Three electrons on a sphere around a monopole

Three electrons move on a continuous sphere of radius R = 1 bohr, pierced evenly by one flux quantum (all Landau levels, no Zeeman term). In units of R and ħ²/mR², and with kinetic momenta π, H = Σ½πᵢ² + ΣV over three pairs, with V = 1/r along the chord r. E is the lowest level with S = 1/2, L = 5/2.

Bounds are rounded outwards (lower ones down, upper ones up). Gaps come from the printed numbers.

Shells l = 1/2, 3/2, 5/2, 7/2, … have energies 0.25, 1.75, 4.25, 7.75, … This symmetry first occurs in the configuration (1/2)²(3/2), and has 1, 2, 2, 1, 4, 4, 1, … multiplets at kinetic energies 2.25, 3.75, 4.75, 5.25, 6.25, 7.75, 8.25, … So r ≤ 2 gives E ≥ 2.25 + 3 × 0.5 = 3.75.

In Legendre polynomials 1/r = ΣPₖ and r = 4/3 − (4/5)P₁ − (4/21)P₂ − … By exchange symmetry and angular momentum J, that state and the first of some other symmetries have these numbers of pairs.
pair | J | ⟨1/r⟩ = ⟨P₀⟩ + ⟨P₁⟩ + … | ⟨r⟩ | S = 1/2, L = 5/2 | S = 3/2, L = 3/2 | S = 1/2, L = 1/2
(1/2)², antisymmetric | 0 | 1 − 1/3 = 2/3 | 8/5 | 0 | 1 | 3/2
(1/2)², symmetric | 1 | 1 + 1/9 = 10/9 | 56/45 | 1 | 0 | 3/2
(1/2)(3/2), antisymmetric | 1 | 1 + 0 − 1/5 = 4/5 | 48/35 | 0 | 3/4 | 0
(1/2)(3/2), antisymmetric | 2 | 1 − 4/15 − 1/25 = 52/75 | 272/175 | 3/2 | 5/4 | 0
(1/2)(3/2), symmetric | 2 | 1 + 2/5 + 1/25 = 36/25 | 176/175 | 1/2 | 0 | 0
For S = 1/2, L = 5/2, first order is 2.25 + 1 × (1.1111 + 1.0400 + 0.7200), so E ≤ 5.122. Bazley's V ≥ Π(ΠV⁻¹Π)⁻¹Π, with Π projecting on this configuration, puts 1/⟨r⟩ for ⟨1/r⟩, giving 2.25 + 1 × (0.8036 + 0.9651 + 0.4972) ≈ 4.516, but the untouched levels start at 3.75, so only that much is proved.

Projecting V + c on all products under a kinetic cut leaves the others above cut − 3c. For example 1/(V + 10.4) ≈ 0.0883 − 0.00636P₁ − 0.00538P₂ − 0.00466P₃ − … Against Rayleigh–Ritz there, relative to the Coulomb shift 2.58:
cut | multiplets | c | lower | upper | gap | time
4.75 | 3 | 0 | 4.551 | 5.014 | 18% | 9 ms
7.75 | 10 | 0.9 | 4.736 | 4.880 | 5.6% | 20 ms
10.25 | 21 | 1.8 | 4.764 | 4.857 | 3.6% | 40 ms
15.75 | 44 | 3.6 | 4.788 | 4.842 | 2.1% | 80 ms
23.75 | 94 | 6.3 | 4.801 | 4.835 | 1.3% | 0.27 s
36.25 | 192 | 10.4 | 4.808 | 4.832 | 0.93% | 2.1 s
At the last cut c = 0 would give 4.784. Altogether 4.808 ≤ E ≤ 4.832. In the trial state's main configurations, the projected (and trial) state has weight 0.924 (0.915) in (1/2)²(3/2), 0.042 (0.046) in (1/2)(3/2)², 0.017 (0.019) in (1/2)²(5/2), 0.007 (0.008) in (3/2)³ and 0.006 (0.007) in (1/2)(3/2)(5/2), and its pairs average P₁ ≈ −0.158 (−0.162), P₂ ≈ −0.034 (−0.037) and P₃ ≈ −0.006 (−0.007).

The same method encloses those other symmetries' lowest levels.
symmetry | first in | first order | lowest level | against E
S = 3/2, L = 3/2 | (1/2)²(3/2) | 2.25 + 1 × (0.6667 + 0.6000 + 0.8667) ≈ 4.383 | [4.35198, 4.35270] | 0.45530 to 0.48002 below
S = 1/2, L = 1/2 | (1/2)³ | 0.75 + 1 × (1.0000 + 1.6667) ≈ 3.417 | [3.165, 3.187] | 1.621 to 1.667 below